Counting the vibrational levels of ⁴⁰Ca⁺–⁸⁶Kr

Let ρ = r/(3.2 Å) > 0 be the scaled separation in ⁴⁰Ca⁺–⁸⁶Kr, and u = 1/ρ. Without rotation, in cm⁻¹,

H = −B d²/dρ² + V, B = 0.06035, V = −660u⁴ − 6840u⁶ + 9890u⁸ − 4600u¹⁰ + 990u¹².

B belongs to the reduced mass 27.28 daltons. V was fitted to counterpoise-corrected CCSD(T) energies in a diffuse triple-zeta basis from 2.8 to 7.3 Å (rms error 0.3% of the depth), so its coefficients are not the true long-range constants. The rounded numbers define H, whose continuum starts at 0.

Bound the number N of negative eigenvalues, and the scattering length of this model. All claims are about this model, not about experiment.

Bounds on the scattering length, and figures marked "at least" or "at most", are rounded outwards (lower ones down, upper ones up).

The substitution ψ(ρ) = ρφ(u) turns ⟨H⟩/B into ∫(φ′² + qφ²)du, where bound states have φ(0) = 0, and

q = V/(Bu⁴) ≈ −10940 − 113300u² + 163900u⁴ − 76220u⁶ + 16400u⁸.

The long tail is now a finite well, since q ≥ 0 beyond u ≈ 1.15198. Bargmann's bound is the integral of u|q| over that well, about 7256.54 + 49900.47 − 63833.17 + 29550.32 − 6751.84 = 16122.32, so N ≤ 16122.

The curve Au⁶ − Cu⁴ is solvable at zero energy, by u·exp(−√(A/B)u²/2) times Laguerre polynomials, and gains a level each time C/√(AB) passes 3, 7, 11, …. It lies under V for A = 2200 and C = 3513, as 2853 − 9040u² + 9890u⁴ − 4600u⁶ + 990u⁸ ≥ 0. Then C/√(AB) = 304.88, so N ≤ 76.

By Sturm's oscillation theorem, N is the number of nodes of the solution of φ″ = qφ that decays into the repulsive wall; it need not vanish at u = 0. Enclose q between staircases and integrate from a point beyond which q ≥ 0. The higher staircase, started with φ = 0, raises H and can only lose nodes. The lower one, started with φ′ = 0, can only gain them. On 6 steps of 0.2, with the phase 0.2√(−q) of each step in units of π:

u | q at most | phase | nodes so far | q at least | phase | nodes so far
1.2 to 1 | 8700 | – | 0 | −20300 | 9.07 | 9
1 to 0.8 | −20200 | 9.05 | 9 | −33600 | 11.67 | 21
0.8 to 0.6 | −33500 | 11.65 | 21 | −35200 | 11.94 | 33
0.6 to 0.4 | −25100 | 10.09 | 31 | −33800 | 11.70 | 44
0.4 to 0.2 | −15200 | 7.85 | 38 | −25200 | 10.11 | 54
0.2 to 0 | −10900 | 6.65 | 45 | −15300 | 7.87 | 62

These staircases give 45 ≤ N ≤ 62. Once the two counts agree, no level crosses zero between the staircases, and the scattering length −3.2φ′(0)/φ(0) Å lies between theirs. Starting from u = 1.3:

steps | N | scattering length (Å) | time
16 | 51 to 58 | no bound | 50 ms
64 | 53 to 55 | no bound | 200 ms
256 | 54 | [−551, 153] | 20 ms
1024 | 54 | [−172, −42] | 70 ms
4096 | 54 | [−120, −87] | 300 ms
16384 | 54 | [−107.3, −99.3] | 1.1 s
65536 | 54 | [−104.3, −102.2] | 4.6 s

So ⁴⁰Ca⁺–⁸⁶Kr has exactly 54 vibrational levels in this model. Bargmann's integral is 299 times that, and the solvable curve has 22 too many. The semiclassical count, the integer part of ∫√(−q)du/π + 1/4 = 54.596, is right. Gribakin and Flambaum's estimate of the length is −334.644 tan 54.0956167π = −103.66 Å, which is not excluded. Some other isotopes, with 65536 steps:

pair | B | semiclassical | N | scattering length (Å)
⁴⁰Ca⁺–⁸²Kr | 0.06129 | 54.18 | 54 | [531.2, 537.7]
⁴⁰Ca⁺–⁸⁴Kr | 0.06081 | 54.39 | 54 | [119.7, 121.8]
⁴²Ca⁺–⁸²Kr | 0.05932 | 55.07 | 55 | [1605, 1650]
⁴⁴Ca⁺–⁸⁶Kr | 0.05661 | 56.36 | 56 | [159.0, 161.4]

Gaps and ratios use the printed bounds unless stated. Intermediate decimals and uncertified values are each rounded from full precision.